Bounds on ground-state correlations in the ionic t–V model on the square lattice at n = 1/2

Spinless fermions move on an infinite two-dimensional lattice with sites A and B in each cell. Each cell's bonds, with the far end's cell offset in brackets, are A–B, B–A(1,0), B–A(0,1), B–A(1,1). Each site has four bonds.

  H = Σ_bonds [−t T_ij + V q_i q_j] + Σ_sites ε q_i,

with T_ij = c†_i c_j + h.c. and q_i = n_i − ½. Here t = 1 and V = 1; ε = 0.25 on A; ε = −0.25 on B. There are n = 1/2 fermions per site, or 1 per cell, and e is the ground-state energy per site. What can be proved about ⟨q(A00)⟩ and ⟨q(A00) q(B00)⟩ and about other local means, in any ground state averaged over the translations and point symmetries of H? Sites are named by position, so B10 is site B of cell (1,0).

Bounds and proved ranges are rounded outwards (lower ends down, upper ends up). Percentages and ratios come from the printed numbers.

Averaging also over the particle–hole symmetry changes none of the means bounded here. The state's expectation values (moments) have the given density, and obey four more kinds of constraint. Minimizing and maximizing a mean over all symmetric moments that do so is a semidefinite program, whose dual certifies the range.

Positivity: ⟨O†O⟩ ≥ 0 for every O on one bond, and for all linear combinations of the following. Operators are taken from windows: those of radius 0 to 4, counted in bonds, around the sites A00 B00 hold 2, 8, 18, 32 and 50 sites. The largest supplies c_i. That of radius 3 supplies n_i; c†_i c_j; c_i c_j; q_i c_j. Here a pair i, j is a bond. Adjoints are included. These involve 369 moments and give e ≥ −1.0595.

Energy: a ground state lies below every trial state. Uncorrelated sites, filled at random so as to minimize just the on-site terms, have energy −0.625. A Hartree–Fock state with about equal densities on equivalent sites gives e ≤ −1.0392. Separate strips holding 9/10 of the bonds, in matrix-product states of bond dimension 50, give e ≤ −1.0055. So the moments' energy is held below −1.0392.

Stationarity: ⟨[H, O]⟩ = 0 for every number-conserving O. A search among O of low degree gave ten independent equations with no new moments, raising the bound to −1.0588. An example follows.
O = c†_i c_j − h.c., with i = B11, j = A11, gives after merging equivalent terms
  −2⟨q(A11)⟩ + 2⟨q(B11)⟩ − 0.5⟨T(A11,B11)⟩ − 2⟨T(A11,A12)⟩ − ⟨T(A11,A22)⟩ + 2⟨T(B01,B11)⟩ + ⟨T(B00,B11)⟩ + 2⟨q(A11) T(B11,A12)⟩ + ⟨q(A11) T(B11,A22)⟩ − 2⟨q(B01) T(A11,B11)⟩ − ⟨q(B00) T(A11,B11)⟩ = 0.
Without stationarity, the moments found at the lowest and highest ⟨q(A00)⟩ make it 0.31 and −0.15.

Stability: the state is a ground state of H − μN for some chemical potential μ, so ⟨O†[H − μN, O]⟩ ≥ 0. This is imposed for linear combinations of one-site operators from the window of radius 3. Particle–hole symmetry allows μ = 0, so they may add or remove particles. For Hermitian O it is the sum rule ⟨[O, [H, O]]⟩ ≥ 0:
  O = q(A00) gives 4⟨T(A00,B00)⟩ ≥ 0.

The table has the proved ranges as constraints are added, and then as some are weakened again.
constraints | ⟨q(A00)⟩ | ⟨q(A00) q(B00)⟩ | seconds
single bonds and energy | −0.490 to 0.473 | −0.250 to −0.006 | <0.1
positivity and energy | −0.385 to −0.126 | −0.184 to −0.106 | 10
+ stationarity | −0.358 to −0.154 | −0.172 to −0.120 | 9
+ stability | −0.358 to −0.154 | −0.172 to −0.120 | 9
no energy ceiling | −0.362 to 0.317 | −0.240 to −0.028 | 8
no energy ceiling and no stability | −0.364 to 0.324 | −0.250 to 0.250 | 6
For ⟨q(A00)⟩, stationarity narrows the range by 21%. With no ceiling it is 3.3 times as wide. For ⟨q(A00) q(B00)⟩, stationarity narrows the range by 33%. With no ceiling it is 4.1 times as wide, and there stability cuts 58% of the range.

With all constraints, the proved ranges are these, beside uncertified values.
mean | bonds apart | proved range | best trial state
⟨q(A00)⟩ | 0 | −0.358 to −0.154 | −0.348
⟨T(A00,B00)⟩ | 1 | 0.311 to 0.374 | 0.328
⟨q(A00) q(B00)⟩ | 1 | −0.172 to −0.120 | −0.148

The energy itself is known to 4.7% of the 0.4142 gained over the uncorrelated sites: −1.0588 ≤ e ≤ −1.0392.